Cluster expansion of a lattice gas on the hexagonal diamond lattice: how to share the energy among clusters

The infinite hexagonal diamond lattice has sites (1,0,−1), (0,0,0), (0,0,3), (1,0,4), repeated with periods (1,1,0), (−1,2,0) and (0,0,8), with metric R² = 8x² + 8xy + 8y² + z². Each site has an occupation n = 0 or 1, and H = Σ V nᵢnⱼ + Σ W nᵢnⱼnₖ − Σ μ nᵢ, counting each pair once, with couplings labelled by symmetry class. W₁ acts on every image of the triangle (1,0,−1), (0,0,0), (0,0,3) (3 per site). W₂ acts on every image of the triangle (1,0,−1), (0,0,0), (1,1,0) (3 per site).

class | R² | example | pairs per site
1 | 9 | (1,0,−1) to (0,0,0), Δz = ±1 | 3/2
1′ | 9 | (0,0,0) to (0,0,3), Δz = ±3 | 1/2
2 | 24 | (0,0,0) to (1,1,0), Δz = 0 | 3

Bound the ground-state energy per site, E₀, for (V₁, V₁′, V₂, W₁, W₂, μ) = (8, 7, 1, 1, 1, 38), (4, 3, 3, 1, 1, 29) and (8, −2, 4, 1, 1, 28).

With spatial averages θ = ⟨n⟩, P = ⟨nᵢnⱼ⟩ and T = ⟨nᵢnⱼnₖ⟩, the energy per site is E = (3/2)V₁P₁ + (1/2)V₁′P₁′ + 3V₂P₂ + 3W₁T₁ + 3W₂T₂ − μθ. If a cluster's energy ε averages to E over its symmetry images, then E₀ ≥ min ε. Equal shares divide each coefficient by the number of such terms in the cluster. Optimized shares, from a linear program, move weight between terms that are congruent under the lattice's symmetries. Consistent marginals also allow differences of congruent products that are not in H, which average to zero too. Every bound is checked exactly on all states. The clusters need not be nested, and a site's letter also stands for its value.

sites | cluster | terms in θ, P₁, P₁′, P₂, T₁, T₂ | states up to symmetry
5 | a (1,0,−4), b (1,0,−1), c (2,−1,0), d (0,0,0), e (1,1,0) | 5, 3, 1, 3, 3, 3 | 16
8 | a (1,0,−1), b (2,−1,0), c (0,0,0), d (1,1,0), e (2,−1,3), f (0,0,3), g (1,1,3), k (1,0,4) | 8, 6, 3, 6, 6, 6 | 46
10 | a (1,0,−4), b (1,0,−1), c (2,−1,0), d (0,0,0), e (1,1,0), f (2,−1,3), g (0,0,3), k (1,1,3), l (1,0,4), m (1,0,7) | 10, 6, 5, 6, 12, 6 | 172
12 | a (1,0,−1), b (−1,1,−1), c (0,2,−1), d (0,0,0), e (1,1,0), f (−1,2,0), g (0,0,3), k (1,1,3), l (−1,2,3), m (1,0,4), o (−1,1,4), p (0,2,4) | 12, 12, 3, 12, 12, 12 | 430

The 5-site cluster can be checked by hand. The table below lists its states up to symmetry, with their sums of the terms in θ, P₁, P₁′, P₂, T₁, T₂, and their energies.
For (8, 7, 1, 1, 1, 38), equal shares for (θ, P₁, P₁′, P₂, T₁, T₂) are (−38/5, 4, 7/2, 1, 1, 1), which gives ε₁ ≥ −137/5. Adding 2(c + d + e) − (91/10)b + (31/10)a, which averages to 0, gives ε₁′ ≥ −183/10.
For (4, 3, 3, 1, 1, 29), equal shares are (−29/5, 2, 3/2, 3, 1, 1), which gives ε₂ ≥ −72/5. Adding −(11/30)(c + d + e) − (61/30)b + (47/15)a, which averages to 0, gives ε₂′ ≥ −73/6.
For (8, −2, 4, 1, 1, 28), equal shares are (−28/5, 4, −1, 4, 1, 1), which gives ε₃ ≥ −64/5. Adding −(7/5)(c + d + e) − (7/5)b + (28/5)a, which averages to 0, gives ε₃′ ≥ −10.

abcde | sums of its terms | 10ε₁ | 10ε₁′ | 10ε₂ | 6ε₂′ | 5ε₃ | ε₃′
00000 | 0, 0, 0, 0, 0, 0 | 0 | 0 | 0 | 0 | 0 | 0
00001 | 1, 0, 0, 0, 0, 0 | −76 | −56 | −58 | −37 | −28 | −7
00011 | 2, 0, 0, 1, 0, 0 | −142 | −102 | −86 | −56 | −36 | −10
00111 | 3, 0, 0, 3, 0, 0 | −198 | −138 | −84 | −57 | −24 | −9
01000 | 1, 0, 0, 0, 0, 0 | −76 | −167 | −58 | −47 | −28 | −7
01001 | 2, 1, 0, 0, 0, 0 | −112 | −183 | −96 | −72 | −36 | −10
01011 | 3, 2, 0, 1, 0, 1 | −128 | −179 | −94 | −73 | −19 | −8
01111 | 4, 3, 0, 3, 0, 3 | −124 | −155 | −52 | −50 | 23 | −1
10000 | 1, 0, 0, 0, 0, 0 | −76 | −45 | −58 | −16 | −28 | 0
10001 | 2, 0, 0, 0, 0, 0 | −152 | −101 | −116 | −53 | −56 | −7
10011 | 3, 0, 0, 1, 0, 0 | −218 | −147 | −144 | −72 | −64 | −10
10111 | 4, 0, 0, 3, 0, 0 | −274 | −183 | −142 | −73 | −52 | −9
11000 | 2, 0, 1, 0, 0, 0 | −117 | −177 | −101 | −54 | −61 | −8
11001 | 3, 1, 1, 0, 1, 0 | −143 | −183 | −129 | −73 | −64 | −10
11011 | 4, 2, 1, 1, 2, 1 | −149 | −169 | −117 | −68 | −42 | −7
11111 | 5, 3, 1, 3, 3, 3 | −135 | −135 | −65 | −39 | 5 | 1

For (8, 7, 1, 1, 1, 38), take vacancies only at (0,2,−1), (0,5,−1), (1,6,−1), (0,0,0), (3,0,0), (4,1,0), (0,3,3), (1,4,3), (1,7,3), (1,0,4), (2,1,4), (5,1,4), with periods (1,1,8), (−1,−1,8), (6,−6,0) (32-site cell, space group Cmc2₁). Its moments (θ, P₁, P₁′, P₂, T₁, T₂) are (5/8, 1/4, 1/4, 5/12, 1/8, 1/24), so E₀ ≤ −145/8. The table gives a lowest state of each cluster under equal shares, and its lower bounds. Gaps, in brackets, are relative to the ordering energy (a uniformly random configuration’s energy minus this one’s), −109/8 + 145/8 = 9/2. Consistent marginals gain nothing over optimized shares on these clusters.

sites | lowest state | equal | optimized
5 | 10111 | −137/5 (206%) | −183/10 (3.9%)
8 | 01111110 | −22 (86%) | −37/2 (8.3%)
10 | 1011111101 | −253/10 (159%) | −401/22 (2.3%)
12 | 011110001111 | −119/6 (38%) | −56/3 (12%)

So −401/22 ≤ E₀ ≤ −145/8. On 5 sites equal shares pick 10111, which, averaged over the cluster's symmetries, gives ⟨b⟩ = 0 but ⟨c⟩ = 1, although these are congruent.

For (4, 3, 3, 1, 1, 29), take vacancies only where 2x + 2y + 9z ≡ 0, 1, 3, 4, 6, 7, 13, 16 mod 22 (44-site cell, space group C2/c). Its moments are (7/11, 1/3, 3/11, 4/11, 1/11, 4/33), so E₀ ≤ −267/22. Gaps, in brackets, are relative to the ordering energy, −77/8 + 267/22 = 221/88. Consistent marginals gain nothing over optimized shares on these clusters. An entry “same” repeats the bound to its left.

sites | lowest state | equal | optimized
5 | 10011 | −72/5 (90%) | −73/6 (1.2%)
8 | 10011101 | −105/8 (39%) | −25/2 (14%)
10 | 1001110011 | −287/20 (88%) | −73/6 (1.2%)
12 | 011110001111 | −40/3 (48%) | same

So −73/6 ≤ E₀ ≤ −267/22.

For (8, −2, 4, 1, 1, 28), take particles only where x − y + 3z ≡ 0, 1 mod 6 (8-site cell, space group Pnnm). Its moments are (1/2, 1/6, 0, 1/6, 0, 0), so E₀ ≤ −10. Gaps, in brackets, are relative to the ordering energy, −15/2 + 10 = 5/2. Consistent marginals gain nothing over optimized shares on these clusters.

sites | lowest state | equal | optimized
5 | 10011 | −64/5 (112%) | −10
8 | 00110110 | −32/3 (27%) | −31/3 (13%)
10 | 1001101101 | −66/5 (128%) | −10
12 | 011110011110 | −21/2 (20%) | same

So E₀ = −10. On 5 sites equal shares pick 10011, which gives ⟨a⟩ = 1 but ⟨c⟩ = 2/3.

The linear programs for the two largest clusters took 0.07 s on 10 sites and 0.1 s on 12 sites.